The one-dimensional soft-Coulomb model of [H–Li–H]⁺

Four electrons on a continuous line repel by w(r) = 1/√(r² + 1), in atomic units. Fixed nuclei of charges 1, 3 and 1 at x = −2, 0.5 and 2 attract each with v(x) = −1/√((x + 2)² + 1) − 3/√((x − 0.5)² + 1) − 1/√((x − 2)² + 1). E is the lowest singlet, and E′ the lowest triplet. Nuclear repulsion is not included.

Bounds, including those on v, orbital energies and Onsager's cost, are rounded outwards (lower ones down, upper ones up). Gaps and the percentage recovered come from the printed numbers.

Cutting the line at ±12 with Neumann conditions can only lower E, and v ≥ −0.431 outside. With one, two, three or four electrons out there, their repulsion dropped and the rest bounded as below, the energy is at least −7.263 − 0.431 = −7.694, −5.879 − 2 × 0.431 = −6.741, −3.321 − 3 × 0.431 = −4.614 or −4 × 0.431 = −1.724. So a lower bound for |x| < 12 holds on the whole line, up to −7.694.

At the nuclei, v(−2) = −1 − 3/√7.25 − 1/√17 = −2.357, v(0.5) = −1/√7.25 − 3 − 1/√3.25 = −3.926 and v(2) = −1/√17 − 3/√3.25 − 1 = −2.907. Inside the cuts, orbitals 1 to 4 have energies of at least −3.321, −2.428, −1.911, −1.428. Dropping w gives E ≥ −2 × 3.321 − 2 × 2.428 = −11.498.

Onsager: w is positive definite, so the four electrons with countercharges 1, 1.6 and 1 at −2, 0.5 and 2 have energy ≥ 0, self-terms included. In place of their repulsion, v becomes −1.4/√((x − 0.5)² + 1), at a cost of ½(4 + 1² + 1.6² + 1²)w(0) + 1.6w(1.5) + 1.6w(2.5) + w(4) ≤ 6.005. The new levels inside the cuts give E ≥ −2 × 0.989 − 2 × 0.459 − 6.005 = −8.901, recovering 77% of w's effect (about 3.36).

A preliminary trial state gives E ≤ −8.13. Bazley's inequality w ≥ P[P(w + c)⁻¹P]⁻¹P − c holds for any projection P and shift c > 0. If P keeps the orbital products with energy under the cutoff −8.13 + 6c, all others stay at or above −8.13, and a finite matrix gives the bound. Projected singly, the pairs in the orbitals (1,1,2,2), even or odd under exchange, would trade means for harmonic means:
pair | number | ⟨w⟩ | 1/⟨1/(w + 0.1)⟩ − 0.1
(1,1) even | 1 | 0.783 | 0.734
(1,2) odd | 3 | 0.615 − 0.096 ≈ 0.519 | 0.477
(1,2) even | 1 | 0.615 + 0.096 ≈ 0.711 | 0.644
(2,2) even | 1 | 0.588 | 0.485
First order is about −11.498 + 0.783 + 3 × 0.519 + 0.711 + 0.588 ≈ −7.859. The cutoff −7.53 keeps 135 singlets and gives −8.151. The best trial state's main configurations in the first eight orbitals have these uncertified weights.
orbitals | energy | in that matrix's lowest state | in the best trial state
(1,1,2,2) | −2 × 3.321 − 2 × 2.428 = −11.498 | 0.6886 | 0.6841
(1,1,2,4) | −2 × 3.321 − 2.428 − 1.428 = −10.498 | 0.1770 | 0.1788
(1,1,2,3) | −2 × 3.321 − 2.428 − 1.911 = −10.981 | 0.0568 | 0.0570
(1,2,2,3) | −3.321 − 2 × 2.428 − 1.911 = −10.088 | 0.0308 | 0.0321
(1,1,3,3) | −2 × 3.321 − 2 × 1.911 = −10.464 | 0.0320 | 0.0319
(1,1,4,4) | −2 × 3.321 − 2 × 1.428 = −9.498 | 0.0038 | 0.0040
(1,1,3,4) | −2 × 3.321 − 1.911 − 1.428 = −9.981 | 0.0022 | 0.0023
all others | – | 0.0088 | 0.0098

Rayleigh–Ritz with walls at ±12 gives upper bounds, and gaps are relative to w's effect, 3.36.
c | cutoff | Neumann states | lower | upper | gap | time
0.1 | −7.53 | 135 | −8.151 | −8.137 | 0.42% | 80 ms
0.3 | −6.33 | 386 | −8.1430 | −8.1382 | 0.14% | 0.18 s
0.5 | −5.13 | 962 | −8.1407 | −8.1385 | 0.065% | 0.61 s
At the fixed cutoff −6.33, c = 0.015 gives −8.1459, c = 0.15 gives −8.1441, c = 0.3 gives −8.1430 and c = 0.33 gives only the omitted states' −6.33 − 6 × 0.33 = −8.31. Altogether −8.1407 ≤ E ≤ −8.1385.

The same method encloses the other state.
state | bound without w (inside the cuts) | main orbitals and weight | lower | upper | minus E
lowest triplet | −10.981 | (1,1,2,3), 75% | −7.9644 | −7.9621 | [0.1741, 0.1786]

Moving the three nuclei gives:
spacings | nuclear repulsion | that plus E | E′ − E
1.5, 0.5 | 3w(0.5) + 3w(1.5) + w(2) = 4.7946 | [−4.2923, −4.2893] | [0.3313, 0.3410]
2, 1 | 3w(1) + 3w(2) + w(3) = 3.7792 | [−4.8487, −4.8430] | [0.2663, 0.2780]
2.5, 1.5 | 3w(1.5) + 3w(2.5) + w(4) = 3.02081 | [−5.1199, −5.1176] | [0.1741, 0.1786]
3, 2 | 3w(2) + 3w(3) + w(5) = 2.4864 | [−5.2186, −5.2143] | [0.0848, 0.0940]
4, 3 | 3w(3) + 3w(4) + w(7) = 1.8177 | [−5.2610, −5.2539] | [0.0039, 0.0183]
The total falls at each step outwards.